A ring of 24 squares around 1/4 of a flux quantum

· A B C D · · ·
E F G H I J K ·
L ○ ○ ○ ○ ○ M ·
N O P Q R S T U
V W X · · · · ·

A flux f = 1/4 threads the hole ○, and the lettered unit squares are field-free, with Neumann walls. Bound the lowest eigenvalue λ₁ of the continuum magnetic Laplacian.

Bounds, including those on the difference between two levels, are rounded outwards (lower ones down, upper ones up). Gaps and that difference come from the printed bounds.

For an upper bound, let ψ have constant modulus, and let its phase change only across the strips from the hole to the outside: J, L, M, Q, R and S of length 1; AF, BG, CH, DI, OW and PX of length 2. They add like resistors, to Σ1/length = 9, so λ₁ ≤ (π/2)²/(24×9) ≤ 0.0115.

From below, split ψ into its means on the squares and a remainder, which costs at least π². That gives 1/λ₁ ≤ 1/a + 1/π², where a is the lowest level of the squares' graph Laplacian, with the phase π/2 on NO and VW. Less 0.00718, that matrix has these Gaussian pivots:

square | neighbours | diagonal | pivot
A | B F | 1.99282 | 1.993
B | A C G | 2.99282 | 2.491
C | B D H | 2.99282 | 2.591
D | C I | 1.99282 | 1.607
E | F L | 1.99282 | 1.993
F | A E G | 2.99282 | 1.869
G | B F H | 2.99282 | 1.691
H | C G I | 2.99282 | 1.576
I | D H J | 2.99282 | 1.224
J | I K | 1.99282 | 1.176
K | J M | 1.99282 | 1.142
L | E N | 1.99282 | 1.111
M | K T | 1.99282 | 1.093
N | L O V | 2.99282 | 2.073
O | N P W | 2.99282 | 2.510
P | O Q X | 2.99282 | 2.594
Q | P R | 1.99282 | 1.607
R | Q S | 1.99282 | 1.371
S | R T | 1.99282 | 1.263
T | M S U | 2.99282 | 1.275
U | T | 0.99282 | 0.209
V | N W | 1.99282 | 1.371
W | O V X | 2.99282 | 1.355
X | P W | 1.99282 | 9.9×10⁻⁵

All 24 are positive, so a > 0.00718 and λ₁ ≥ 0.00717. On Crouzeix–Raviart triangles of diameter h:

h | edges | Liu's bound | linear Ritz | gap/Ritz | time
1 | 163 | 0.00779 | 0.00929 | 16% | 20 ms
1/2 | 614 | 0.00817 | 0.00878 | 6.9% | 30 ms
1/4 | 2380 | 0.00833 | 0.00858 | 2.9% | 50 ms
1/8 | 9368 | 0.008406 | 0.008503 | 1.1% | 0.4 s

Given Liu's bound on a higher level, Lehmann–Goerisch with quartic elements encloses two.

f | graph bound | given | λ₁ | λ₂ | strips' bound
1/12 | 0.000803 | λ₃ ≥ 0.153 | 0.0009461 to 0.0009462 | 0.1081 to 0.1082 | π²/7776 ≤ 0.00127
1/6 | 0.00319 | λ₃ ≥ 0.17 | 0.003775 to 0.003776 | 0.09190 to 0.09191 | π²/1944 ≤ 0.00508
1/4 | 0.00717 | λ₃ ≥ 0.188 | 0.008453 to 0.008454 | 0.07579 to 0.07581 | π²/864 ≤ 0.0115
1/3 | 0.0125 | λ₃ ≥ 0.203 | 0.01489 to 0.01490 | 0.06092 to 0.06093 | π²/486 ≤ 0.0204
5/12 | 0.0192 | λ₃ ≥ 0.214 | 0.02273 to 0.02274 | 0.04792 to 0.04793 | 25π²/7776 ≤ 0.0318
1/2 | 0.0244 | λ₃ ≥ 0.218 | 0.02867 to 0.02868 | 0.04026 to 0.04027 | π²/216 ≤ 0.0457

At f = 1/2 they avoid crossing by 0.0115 to 0.0116, and the lower quartic state has these probabilities, in percent and uncertified:

   ·  7.2  7.0  6.5  5.9    ·    ·    ·
 6.8  7.1  7.0  6.4  5.3  3.6  2.2    ·
 6.0    ○    ○    ○    ○    ○  1.1    ·
 5.1  4.3  3.1  1.6  0.4 <0.1  0.3  0.4
 4.8  4.3  3.6    ·    ·    ·    ·    ·